Relaxation rate of a birth–death process with self-repressed production

A count n = 0, 1, 2, … rises by one at rate b(n) = 40/(n + 3) (self-repressed production) and falls by one at rate d(n) = 0.25n + 0.02n(n − 1)(n − 2) (decay + three-body loss). Bound the generator's gap Δ, with no cut-off on n.

Bounds are rounded outwards (lower ones down, upper ones up), and the constant B in Hardy's inequality is rounded up. Percentages come from the printed bounds.

For any observable f, the differences f(n+1) − f(n) decay under a tridiagonal matrix whose row n is −d(n), a(n) = b(n) + d(n+1), −b(n+1). Constants drop out, so its lowest level is Δ. A positive trial vector with successive ratios v(n) gives Chen's Barta-type bound Δ ≥ inf κ(n), κ = a(n) − d(n)/v(n−1) − b(n+1)v(n).
With v = 1, κ = (6n⁴ + 36n³ + 55n² + 103n + 4300)/[100(n + 3)(n + 4)], and runs 43/12, 2.25, 1.70, 1.56, 1.68, 2.01, …. Its least value is at n = 3, so Δ ≥ 1.56.

From π(n+1)/π(n) = b(n)/d(n+1), the equilibrium π runs 2.2×10⁻⁶, 0.00012, 0.0024, 0.022, 0.098, 0.23, 0.29, 0.22, 0.10, 0.030, 0.0058, …, with median 6. Hardy's inequality gives Δ ≥ 1/(4B), where B is the largest product of a tail's probability and the resistance Σ1/(πb) between it and the median. From the unrounded π, the largest on each side are 0.1223 × 2.659 for n ≤ 4 and 0.3558 × 0.7674 for n ≥ 7. So Δ ≥ 1/(4 × 0.326) ≥ 0.766.

To force κ ≥ x, take p(n) = b(n+1)v(n) from the pivots p(n) = a(n) − x − b(n)d(n)/p(n−1). Long values of b, d and a are shown to five digits, but used unrounded:
n | b | d | a | p at x = 2.33, rounded down | at 2.35, up
0 | 40/3 | 0 | 163/12 | 11.2 | 11.3
1 | 10 | 0.25 | 10.5 | 7.94 | 7.93
2 | 8 | 0.5 | 8.87 | 6.03 | 6.02
3 | 20/3 | 0.87 | 611/75 | 4.85 | 4.84
4 | 40/7 | 1.48 | 1143/140 | 4.09 | 4.07
5 | 5 | 2.45 | 8.9 | 3.57 | 3.55
6 | 40/9 | 3.9 | 1871/180 | 3.2 | 3.17
7 | 4 | 5.95 | 12.72 | 2.95 | 2.87
8 | 40/11 | 8.72 | 15.966 | 2.88 | 2.57
9 | 10/3 | 12.33 | 607/30 | 3.63 | 1.9
10 | 40/13 | 16.9 | 6663/260 | – | −4.09
As p(9) ≥ b(10), continue with v = 1. Then κ(10 + j) − 2.33 ≥ (3j⁴ + 138j³ + 2251j² + 14856j + 32212)/[50(j + 13)(j + 14)] ≥ 0, so Δ ≥ 2.33. The pivot −4.09 shows that a finite block has a level at or below 2.35, so Δ ≤ 2.35.

The same two tests, with x optimized:
pivots kept | tail v | Δ ≥ | Δ ≤ | width over the best upper bound | seconds
2 | 1 | 1.56 | 9.84 | 354% | 0.1
4 | 1 | 1.58 | 5.66 | 174% | 0.1
6 | 1 | 1.86 | 3.48 | 69% | 0.1
7 | 1 | 2.09 | 2.88 | 34% | 0.1
9 | 1 | 2.321 | 2.392 | 3.0% | 0.1
11 | 1 | 2.34009 | 2.3415 | 0.060% | 0.1
13 | 1 | 2.34038 | 2.34039 | <0.001% | 0.1

So 2.34038 ≤ Δ ≤ 2.34039, a width of under 0.001% of the upper bound. Hardy reaches 33% of that bound, and v = 1 reaches 67%. The test function n has ⟨b⟩/Var n ≈ 4.53/1.86, about 1.04 times that bound (uncertified).